A waveguide of width 2 with two bulges

x | 0 | 1 | 3 | 7 | 11 | 15 | 17 | 19 | 21
ceiling | 2 | 1 | 0 | 2 | 1 | −2 | −1 | −1 | −5
floor | 0 | 0 | −1 | −2 | −2 | −4 | −4 | −5 | −7

Two hard walls run straight between these heights, and level beyond them. Bound the eigenvalues λₙ of −∇² below the continuum.

Bounds are rounded outwards (lower ones down, upper ones up), and all levels with the potential V are rounded down. Gaps and percentages come from the printed numbers, and those over 300% keep two significant digits.

The continuum's edge is π²/4 = 2.467401. A cross-section of width w costs at least V = π²/w², so the lowest level of −f″ + Vf is a lower bound. Trial states f(x) times the local transverse ground state instead see W = V + (π²(a² + ab + b²)/3 + (a − b)²/4)/w², where a and b are the floor's and ceiling's slopes. So every level of −f″ + Wf is an upper bound (Born–Huang).

x | w | a, b | Ww²
0 to 1 | 2 to 1 | 0, −1 | 4π²/3 + 1/4 = 13.41
1 to 3 | 1 | −1/2, −1/2 | 5π²/4 = 12.34
3 to 7 | 1 to 4 | −1/4, 1/2 | 17π²/16 + 9/64 = 10.63
7 to 11 | 4 to 3 | 0, −1/4 | 49π²/48 + 1/64 = 10.09
11 to 15 | 3 to 2 | −1/2, −3/4 | 67π²/48 + 1/64 = 13.79
15 to 17 | 2 to 3 | 0, 1/2 | 13π²/12 + 1/16 = 10.75
17 to 19 | 3 to 4 | −1/2, 0 | 13π²/12 + 1/16 = 10.75
19 to 21 | 4 to 2 | −1, −2 | 10π²/3 + 1/4 = 33.15

At the energy edge − κ², the solution that decays on the left starts with f′/f = κ. By Sturm, a level lies lower exactly if f has a node or ends with f′/f < −κ. In unit steps, integrate with each step's least V at κ = 1.3, and with its largest W at κ = 1.1. The integration carries unrounded values.

to x | w there | least V | f′/f | largest W | f′/f
1 | 1 | 2.467 | 1.300 | 13.409 | 3.483
2 | 1 | 9.870 | 3.010 | 12.337 | 3.329
3 | 1 | 9.870 | 3.015 | 12.337 | 3.329
4 | 7/4 | 3.223 | 1.608 | 10.627 | 3.062
5 | 5/2 | 1.579 | 0.985 | 3.470 | 1.541
6 | 13/4 | 0.934 | 0.586 | 1.700 | 0.821
7 | 4 | 0.617 | 0.257 | 1.006 | 0.288
8 | 15/4 | 0.617 | 0.069 | 0.718 | −0.277
9 | 7/2 | 0.702 | −0.008 | 0.824 | −1.168
10 | 13/4 | 0.806 | 0.020 | 0.955 | node
11 | 3 | 0.934 | 0.166 | 1.121 | –
12 | 11/4 | 1.097 | 0.396 | 1.824 | –
13 | 5/2 | 1.305 | 0.633 | 2.207 | –
14 | 9/4 | 1.579 | 0.845 | 2.724 | –
15 | 2 | 1.950 | 1.053 | 3.448 | –
16 | 5/2 | 1.579 | 0.920 | 2.689 | –
17 | 3 | 1.097 | 0.660 | 1.721 | –
18 | 7/2 | 0.806 | 0.416 | 1.195 | –
19 | 4 | 0.617 | 0.171 | 0.878 | –
20 | 3 | 0.617 | 0.001 | 3.683 | –
21 | 2 | 1.097 | 0.290 | 8.287 | –

The first ends above −1.3 with no node, so no level is below 0.7774. The second has a node, so λ₁ ≤ 1.258. These and finer steps give these levels, where with V only the first is a bound:

step | levels with V | with W
1 | 0.8557, 0.9659, 1.283, 1.629, 1.762, 2.166, 2.4456 | 1.074, 1.708, 1.720, 2.4114
1/4 | 0.9101, 1.068, 1.368, 1.793, 1.897, 2.327 | 0.9923, 1.515, 1.574, 2.227
1/32 | 0.9285, 1.106, 1.396, 1.842, 1.947, 2.3772 | 0.9718, 1.467, 1.541, 2.179

Cutting off a lead 1.5 widths down with a Robin wall of coefficient κ leaves a tail that costs at least its threshold minus κ². So λₙ is at least the smaller of that and the cut region's n-th level, which finite elements bound by Lehmann–Goerisch. The same functions, with tails that decay at the rate κ, give upper bounds. Binding is the edge minus the upper bound.

n | κ | lower | upper | binding/edge | gap/binding
1 | 1.227 | 0.961250 | 0.961251 | 61.0% | 6.6×10⁻⁵%
2 | 1.026 | 1.41328 | 1.41329 | 42.7% | 0.00095%
3 | 0.976 | 1.51457 | 1.51458 | 38.6% | 0.0010%
4 | 0.5856 | 2.12437 | 2.12438 | 13.9% | 0.0029%
5 | 0.2226 | 2.41781 | 2.41783 | 2.01% | 0.040%

Neumann cuts at x = 0 and 21 leave level 6 at or above 2.669, so exactly five levels lie below the edge. Of the binding energies of the first five, in steps of 1/32, V gives 102%, 129%, 112%, 182% and 1000%, and W gives 99%, 95%, 97%, 84% and nothing. The stepped V also has one spurious level.